Masses 1, 1 and 4 with charges 1, 2 and 1 in a 3D trap, at coupling 0.2

In the 3D continuum (ħ = 1), with no exchange symmetry imposed,
H = p₁²/2 + p₂²/2 + p₃²/8 + r₁²/2 + r₂² + r₃²/2 + 0.4/r₁₂ + 0.2/r₁₃ + 0.4/r₂₃.
Bound the lowest energy E.

Final and intermediate bounds are rounded outwards (lower ones down, upper ones up), with their coefficients rounded in the safe direction. Gaps come from the printed bounds.

1. No repulsion. Dropping the positive repulsion leaves independent oscillators, so E ≥ (3/2)(1 + √2 + 1/2) ≥ 4.371.

2. Tangents. By convexity in r², g/r ≥ 3g/(2d) − gr²/(2d³):
d = 1.7: 0.4/r₁₂ ≥ 0.3529 − 0.082r₁₂²/2
d = 1.6: 0.2/r₁₃ ≥ 0.1875 − 0.049r₁₃²/2
d = 1.4: 0.4/r₂₃ ≥ 0.4285 − 0.146r₂₃²/2
The potential is then at least 0.9689 + Σ Kᵢⱼrᵢ·rⱼ/2, with K = [0.869, 0.082, 0.049; 0.082, 1.772, 0.146; 0.049, 0.146, 0.805].

3. A sum of squares. For symmetric B and the mass matrix M, Σ ‖(∇ⱼ + (Br)ⱼ)ψ‖²/(2mⱼ) ≥ 0 says that the kinetic energy plus r·BM⁻¹Br/2 is at least (3/2)Σ Bᵢᵢ/mᵢ. B = [0.92, 0.04, 0.03; 0.04, 1.32, 0.08; 0.03, 0.08, 1.77] leaves
K − BM⁻¹B = [0.020775, −0.0082, 0.004925; −0.0082, 0.0264, 0.0038; 0.004925, 0.0038, 0.014475],
which is diagonally dominant, hence nonnegative. Dropping it, E ≥ 0.9689 + (3/2)(0.92 + 1.32 + 1.77/4) ≥ 4.992.

4. A Gaussian trial state. In exp(−r·Cr/20), ⟨pᵢ²⟩ = 0.15Cᵢᵢ, and each Cartesian component has the covariance 5C⁻¹. A component of rᵢⱼ has the variance σ² = 5(C⁻¹ᵢᵢ + C⁻¹ⱼⱼ − 2C⁻¹ᵢⱼ), and ⟨1/rᵢⱼ⟩ = √(2/π)/σ. Take C = [9, 0, 0; 0, 13, 1; 0, 1, 17], whose leading minors are 9, 117, 1980, with C⁻¹ = [220, 0, 0; 0, 153, −9; 0, −9, 117]/1980.
Kinetic energy: 0.075(9 + 13 + 17/4) ≤ 1.9688
Trap: (15/2)(220 + 2·153 + 117)/1980 ≤ 2.4357
Repulsion: √(792/π)·(0.4/√373 + 0.2/√337 + 0.4/√288) ≤ 0.8761
So E ≤ 1.9688 + 2.4357 + 0.8761 ≤ 5.281.

Result: 4.992 ≤ E ≤ 5.281. The gap is 31.8% of the trial energy's rise above step 1, 0.91.

Second case. With no exchange symmetry imposed,
H = p₁²/2 + p₂²/2 + p₃²/8 + r₁²/2 + r₂² + r₃²/2 + 1/r₁₂ + 0.5/r₁₃ + 1/r₂₃.

1. No repulsion. As in the last case.

2. Tangents. By convexity in r², g/r ≥ 3g/(2d) − gr²/(2d³):
d = 1.8: 1/r₁₂ ≥ 0.8333 − 0.172r₁₂²/2
d = 1.7: 0.5/r₁₃ ≥ 0.4411 − 0.102r₁₃²/2
d = 1.6: 1/r₂₃ ≥ 0.9375 − 0.245r₂₃²/2
The potential is then at least 2.2119 + Σ Kᵢⱼrᵢ·rⱼ/2, with K = [0.726, 0.172, 0.102; 0.172, 1.583, 0.245; 0.102, 0.245, 0.653].

3. A sum of squares. B = [0.83, 0.08, 0.07; 0.08, 1.24, 0.15; 0.07, 0.15, 1.56] leaves
K − BM⁻¹B = [0.029475, 0.003775, 0.0046; 0.003775, 0.033375, −0.0051; 0.0046, −0.0051, 0.0172],
which is diagonally dominant, hence nonnegative. Dropping it, E ≥ 2.2119 + (3/2)(0.83 + 1.24 + 1.56/4) ≥ 5.901.

4. A Gaussian trial state. Take C = [8, 1, 1; 1, 12, 2; 1, 2, 14], whose leading minors are 8, 95, 1290, with C⁻¹ = [164, −12, −10; −12, 111, −15; −10, −15, 95]/1290.
Kinetic energy: 0.075(8 + 12 + 14/4) = 1.7625
Trap: (15/2)(164 + 2·111 + 95)/1290 ≤ 2.7966
Repulsion: √(516/π)·(1/√299 + 0.5/√279 + 1/√236) ≤ 1.9591
So E ≤ 1.7625 + 2.7966 + 1.9591 ≤ 6.519.

Result: 5.901 ≤ E ≤ 6.519. The gap is 28.8% of the trial energy's rise above step 1, 2.148.

Third case. With no exchange symmetry imposed,
H = p₁²/2 + p₂²/2 + p₃²/8 + r₁²/2 + r₂² + r₃²/2 + 2/r₁₂ + 1/r₁₃ + 2/r₂₃.

1. No repulsion. As in the last case.

2. Tangents. By convexity in r², g/r ≥ 3g/(2d) − gr²/(2d³):
d = 2: 2/r₁₂ ≥ 1.5 − 0.25r₁₂²/2
d = 2: 1/r₁₃ ≥ 0.75 − 0.125r₁₃²/2
d = 1.8: 2/r₂₃ ≥ 1.6666 − 0.343r₂₃²/2
The potential is then at least 3.9166 + Σ Kᵢⱼrᵢ·rⱼ/2, with K = [0.625, 0.25, 0.125; 0.25, 1.407, 0.343; 0.125, 0.343, 0.532].

3. A sum of squares. B = [0.77, 0.13, 0.09; 0.13, 1.17, 0.22; 0.09, 0.22, 1.37] leaves
K − BM⁻¹B = [0.013175, −0.00715, −0.003725; −0.00715, 0.0091, −0.00145; −0.003725, −0.00145, 0.006275],
which is diagonally dominant, hence nonnegative. Dropping it, E ≥ 3.9166 + (3/2)(0.77 + 1.17 + 1.37/4) ≥ 7.340.

4. A Gaussian trial state. Take C = [7, 2, 1; 2, 11, 3; 1, 3, 11], whose leading minors are 7, 73, 741, with C⁻¹ = [112, −19, −5; −19, 76, −19; −5, −19, 73]/741.
Kinetic energy: 0.075(7 + 11 + 11/4) ≤ 1.5563
Trap: (15/2)(112 + 2·76 + 73)/741 ≤ 3.4110
Repulsion: √(296.4/π)·(2/√226 + 1/√195 + 2/√187) ≤ 3.4085
So E ≤ 1.5563 + 3.4110 + 3.4085 ≤ 8.376.

Result: 7.340 ≤ E ≤ 8.376. The gap is 25.9% of the trial energy's rise above step 1, 4.005.